Casimir bounds for a Heisenberg magnet in a field on a strip of three triangles

Site i has spin sᵢ and spin vector Sᵢ (ħ = 1). Enclose the lowest eigenvalue E₀ of
  H = S₁·S₂ + S₁·S₃ + S₂·S₃ + S₂·S₄ + S₃·S₄ + S₃·S₅ + S₄·S₅ − 4Σᵢ Sᵢᶻ, with spin 3/2 on sites 1, 2, 4 and 5; 1 on site 3

Bounds are rounded outwards (lower ones down, upper ones up). Percentages come from the rounded numbers as printed.

Giving each term its own lowest eigenvalue, E₀ ≥ −197/4. Larger blocks can do better, and the addition of angular momenta solves some of them.

If the spins of two groups of sites add up to p ≥ q, the scalar product of their spin vectors is at least −q(p + 1). Two groups of sites whose spins add up to p and q have, at total spin S, a scalar product of at least [S(S+1) − p(p+1) − q(q+1)]/2. When a block's field μ equals one of its allowed values of S, S(S+1)/2 − μS is least there. Allowing single bonds to take shares of the field, write H as the sum of the left sides in
  S₁·S₂ − 2(S₁ + S₂)ᶻ ≥ (6 − 2·(15/4))/2 − 4 = −19/4
  (1/2)[S₁·S₃ − (3/2)(S₁ + S₃)ᶻ] ≥ (1/2)[(15/4 − 15/4 − 2)/2 − 9/4] = −13/8
  (1/2)[S₁·S₃ − (5/2)(S₁ + S₃)ᶻ] ≥ (1/2)[(35/4 − 15/4 − 2)/2 − 25/4] = −19/8
  S₂·S₃ ≥ −1·(5/2) = −5/2
  S₂·S₄ − 2(S₂ + S₄)ᶻ ≥ −19/4
  S₃·S₄ ≥ −5/2
  (1/2)[S₃·S₅ − (3/2)(S₃ + S₅)ᶻ] ≥ (1/2)[(15/4 − 2 − 15/4)/2 − 9/4] = −13/8
  (1/2)[S₃·S₅ − (5/2)(S₃ + S₅)ᶻ] ≥ (1/2)[(35/4 − 2 − 15/4)/2 − 25/4] = −19/8
  S₄·S₅ − 2(S₄ + S₅)ᶻ ≥ −19/4
The shared terms add up: −1·2 − (1/2)·(3/2) − (1/2)·(5/2) = −4 for S₁ᶻ; −1·2 − 1·2 = −4 for S₂ᶻ, S₄ᶻ; 1/2 + 1/2 = 1 for S₁·S₃, S₃·S₅; −(1/2)·(3/2) − (1/2)·(5/2) − (1/2)·(3/2) − (1/2)·(5/2) = −4 for S₃ᶻ; −(1/2)·(3/2) − (1/2)·(5/2) − 1·2 = −4 for S₅ᶻ. So E₀ ≥ −109/4 = −27.25.

Allowing stars (a site with some of its neighbours), write H as the sum of the left sides in
  S₁·S₂ − 2(S₁ + S₂)ᶻ ≥ −19/4
  (2/3)[S₁·S₃ − (3/2)(S₁ + S₃)ᶻ] ≥ (2/3)[(15/4 − 15/4 − 2)/2 − 9/4] = −13/6
  (3/4)[S₂·S₄ − 2(S₂ + S₄)ᶻ] ≥ (3/4)[(6 − 2·(15/4))/2 − 4] = −57/16
  (2/3)[S₃·S₅ − (3/2)(S₃ + S₅)ᶻ] ≥ (2/3)[(15/4 − 2 − 15/4)/2 − 9/4] = −13/6
  (3/4)[S₄·S₅ − 2(S₄ + S₅)ᶻ] ≥ −57/16
  (1/4)[S₂·(S₃ + S₄) − 2(S₂ + S₃ + S₄)ᶻ] ≥ (1/4)[(6 − 15/4 − 35/4)/2 − 4] = −29/16
  (1/3)[S₃·(S₁ + S₅) − 3(S₁ + S₃ + S₅)ᶻ] ≥ (1/3)[(12 − 2 − 12)/2 − 9] = −10/3
  (3/4)S₃·(S₂ + S₄) ≥ −(3/4)·1·4 = −3
  (1/4)[S₄·(S₃ + S₅) − 2(S₃ + S₄ + S₅)ᶻ] ≥ −29/16
Here −1·2 − (2/3)·(3/2) − (1/3)·3 = −4 for S₁ᶻ; −1·2 − (3/4)·2 − (1/4)·2 = −4 for S₂ᶻ; 2/3 + 1/3 = 1 for S₁·S₃, S₃·S₅; −(2/3)·(3/2) − (2/3)·(3/2) − (1/4)·2 − (1/3)·3 − (1/4)·2 = −4 for S₃ᶻ; 3/4 + 1/4 = 1 for S₂·S₄, S₄·S₅, S₃·S₄; −(3/4)·2 − (3/4)·2 − (1/4)·2 − (1/4)·2 = −4 for S₄ᶻ; −(2/3)·(3/2) − (3/4)·2 − (1/3)·3 − (1/4)·2 = −4 for S₅ᶻ; 1/4 + 3/4 = 1 for S₂·S₃. So E₀ ≥ −157/6 ≥ −26.1667.

Over all pairs of a group with total spin S, Σ Sᵢ·Sⱼ = [S(S+1) − Σ sᵢ(sᵢ+1)]/2. Allowing fully connected groups, write H as the sum of the left sides in
  (1/5)[S₁·S₂ − 3(S₁ + S₂)ᶻ] ≥ (1/5)[(12 − 2·(15/4))/2 − 9] = −27/20
  (1/5)[S₄·S₅ − 3(S₄ + S₅)ᶻ] ≥ −27/20
  (4/15)[S₂·(S₁ + S₄) − (7/2)(S₁ + S₂ + S₄)ᶻ] ≥ (4/15)[(63/4 − 15/4 − 12)/2 − 49/4] = −49/15
  (7/15)[S₃·(S₁ + S₅) − 3(S₁ + S₃ + S₅)ᶻ] ≥ (7/15)[(12 − 2 − 12)/2 − 9] = −14/3
  (4/15)[S₄·(S₂ + S₅) − (7/2)(S₂ + S₄ + S₅)ᶻ] ≥ −49/15
  (8/15)[S₁·S₂ + S₁·S₃ + S₂·S₃ − 2(S₁ + S₂ + S₃)ᶻ] ≥ (8/15)[(6 − 2·(15/4) − 2)/2 − 4] = −46/15
  (7/15)[S₂·S₃ + S₂·S₄ + S₃·S₄ − (S₂ + S₃ + S₄)ᶻ] ≥ (7/15)[(2 − 2·(15/4) − 2)/2 − 1] = −133/60
  (8/15)[S₃·S₄ + S₃·S₅ + S₄·S₅ − 2(S₃ + S₄ + S₅)ᶻ] ≥ (8/15)[(6 − 2 − 2·(15/4))/2 − 4] = −46/15
Here 1/5 + 4/15 + 8/15 = 1 for S₁·S₂, S₄·S₅; −(1/5)·3 − (4/15)·(7/2) − (7/15)·3 − (8/15)·2 = −4 for S₁ᶻ; −(1/5)·3 − (4/15)·(7/2) − (4/15)·(7/2) − (8/15)·2 − 7/15 = −4 for S₂ᶻ; −(1/5)·3 − (4/15)·(7/2) − (4/15)·(7/2) − 7/15 − (8/15)·2 = −4 for S₄ᶻ; −(1/5)·3 − (7/15)·3 − (4/15)·(7/2) − (8/15)·2 = −4 for S₅ᶻ; 4/15 + 4/15 + 7/15 = 1 for S₂·S₄; 7/15 + 8/15 = 1 for S₁·S₃, S₃·S₅, S₃·S₄; −(7/15)·3 − (8/15)·2 − 7/15 − (8/15)·2 = −4 for S₃ᶻ; 8/15 + 7/15 = 1 for S₂·S₃. So E₀ ≥ −89/4 = −22.25. Allowing bipartite blocks (two groups with every bond between them) gains nothing.

For an upper bound, take the state with
  S₁ + S₂ + S₄ + S₅ (spin 6) and S₃ coupled to spin 5 up, with scalar product −7 and ⟨S₁ᶻ⟩ = ⟨S₂ᶻ⟩ = ⟨S₄ᶻ⟩ = ⟨S₅ᶻ⟩ = 35/24, ⟨S₃ᶻ⟩ = −5/6
In a group of sites at its largest spin p, Sᵢ acts as sᵢ/p times the group's spin, and an inner bond gives sᵢsⱼ. The moments follow from a rule: if spins p and q are coupled to total spin S with Sᶻ = S, the first has the mean z component [S(S+1) + p(p+1) − q(q+1)]/(2S + 2). This gives ⟨H⟩ = 9/4 − 7/4 − 7/4 + 9/4 − 7/4 − 7/4 + 9/4 − 4·5 = −81/4 = −20.25.

Hence −22.25 ≤ E₀ ≤ −20.25, a gap of 9.9% of the trial energy's depth below the spectrum's mean (at 0). Numerically (uncertified) E₀ ≈ −20.3713, so the lower bound has 94% of the slack.